Linear H₄³⁺ along a magnetic field of 1.2e9 T

Nuclei of charges 1, 1, 1 and 1 are fixed on the z axis at −0.15, −0.05, 0.05 and 0.15, at distances r₁, r₂, r₃ and r₄ from the electron. In atomic units the nonrelativistic electron has H = ½(p + A)² − 2500 − 1/r₁ − 1/r₂ − 1/r₃ − 1/r₄, with A = 2500(−y, x, 0), so B = 5000, and the lowest Landau level is at 0. In the 3D continuum, enclose E, the second level with L_z = −2.

Bounds, including those on constants and percentages, are rounded outwards (lower ones down, upper ones up), as are the least and greatest depths. Gaps and percentages come from the printed numbers.

The Landau level n costs 5000n. Let Vₙ(z) be the attraction's element between levels 0 and n. A unit charge at the origin has V₀ = 50·[(3 − 4ζ² + 4ζ⁴)g + 6ζ − 4ζ³]/8, with ζ = 50·|z| and g = √π exp(ζ²) erfc ζ. That peaks at (3/8)√(2500π) ≤ 33.3, where (Vₙ/V₀)² = 1/12, 3/128 and 5/512 for n = 1, 2, 3, and falls as 1/|z| − 0.0006/|z|³. On n ≥ 1, a computed matrix norm gives 1/r ≤ 0.53n√B, so the attraction uses at most 4·0.53/√5000 ≤ 0.03 of those levels' cost. Completing the square on them puts E between the second levels of the 1D wells V₀ (of all the nuclei) and
  W = V₀ + Y/0.97,  Y = Σ Vₙχₙ over all n ≥ 1.
Freezing z gives χₙ = Vₙ/(5000n), and Schur's test allows the smoothed χₙ = (5000n + ½p_z²)⁻¹Vₙ. The table's Y is summed from unrounded Vₙ.
z | axial attraction | V₀ | V₁ | V₂ | frozen Y | smoothed Y
0 | 53.3 | 46.3 | 3.00 | 0.51 | 0.0018 | 0.0022
0.05 | ∞ | 57.1 | 10.2 | 5.1 | 0.025 | 0.020
0.1 | 50.7 | 43.7 | 2.93 | 0.51 | 0.0017 | 0.0021
0.15 | ∞ | 50.9 | 9.93 | 5.1 | 0.024 | 0.019
0.1575 | 151 | 48.7 | 8.77 | 4.2 | 0.018 | 0.016
0.165 | 83.2 | 45.0 | 6.70 | 2.7 | 0.0099 | 0.0096
0.18 | 48.4 | 37.4 | 3.48 | 0.97 | 0.0025 | 0.0028
0.21 | 29.5 | 27.2 | 1.07 | 0.14 | 2.3e-4 | 2.7e-4
0.3 | 15.7 | 15.5 | 0.126 | 0.0035 | 3.2e-6 | 3.3e-6
0.75 | 5.46 | 5.45 | 0.00375 | 6.8e-6 | 2.8e-9 | 2.8e-9

The nodes of u″ = −q²u, q² = 2(depth + ε), count the levels below ε. Take ε = −15 with the frozen W's greatest depth in each step, and ε = −9.3 with V₀'s least. Start from u(0) = 0, by symmetry, and carry q and u′/u unrounded.
z | greatest | q | final u′/u | least | q | final u′/u
0 to 0.08 | 57.2 | 9.19 | 10.2 | 46.2 | 8.59 | 10.5
0.08 to 0.13 | 47.3 | 8.04 | 4.39 | 43.5 | 8.27 | 4.40
0.13 to 0.16 | 51.1 | 8.50 | 1.92 | 47.2 | 8.71 | 1.82
0.16 to 0.17 | 47.6 | 8.07 | 1.24 | 42.3 | 8.12 | 1.14
0.17 to 0.19 | 42.4 | 7.40 | 0.132 | 33.2 | 6.91 | 0.175
0.19 to 0.22 | 33.3 | 6.05 | −0.974 | 24.9 | 5.59 | −0.766
0.22 to 0.25 | 25.1 | 4.49 | −1.63 | 20.1 | 4.65 | −1.45
0.25 to 0.3 | 20.2 | 3.22 | −2.35 | 15.4 | 3.49 | −2.23
0.3 to 0.37 | 15.6 | 1.10 | −2.91 | 11.8 | 2.24 | −3.07
0.37 to 0.49 | 12 | 2.45i | −3.35 | 8.59 | 1.19i | −4.57
Beyond 0.49 the depths 8.62 and 0 add a node if u′/u < −3.57 and −4.31. With 0 and 1 nodes in z > 0, −15 ≤ E ≤ −9.3.

With fine steps, and χ₁ to χ_N smoothed and used in the trial f(z)(|0⟩ + Σχₙ|n⟩):
N | lower | upper | gap/binding | seconds
0 | −12.3313 | −12.3274 | 0.032% | 0.8
1 | −12.3312 | −12.3295 | 0.014% | 0.9
3 | −12.3311 | −12.3298 | 0.011% | 0.8
10 | −12.3311 | −12.3298 | 0.011% | 0.8
Relative gaps use the electron's binding energy at the best upper bound, 12.3298, or about 336 eV. The adiabatic approximation, which keeps V₀ alone, has its level between −12.3286 and −12.3274. So the fine steps account for a gap of at most 0.0098%, and that approximation misses between 0.0097% and 0.031% of the binding.

The adiabatic state has ⟨V₀⟩ ≈ 24.6 and √⟨z²⟩ ≈ 0.331 (uncertified), and rms distance from the axis √(6/5000) ≈ 0.0346.

At spacing R the nuclei repel with (13/3)/R:
R | E from | to | total from | to
0.025 | −7.764 | −7.762 | 165.569 | 165.572
0.05 | −8.888 | −8.886 | 77.778 | 77.781
0.075 | −10.579 | −10.577 | 47.198 | 47.201
0.1 | −12.332 | −12.329 | 31.001 | 31.005
0.15 | −14.704 | −14.702 | 14.184 | 14.187
0.2 | −15.559 | −15.557 | 6.107 | 6.110
0.4 | −14.192 | −14.190 | −3.359 | −3.356
These points don't bracket a minimum. A lone H with L_z = −2 has its lowest level between −7.837 and −7.836, below every total here.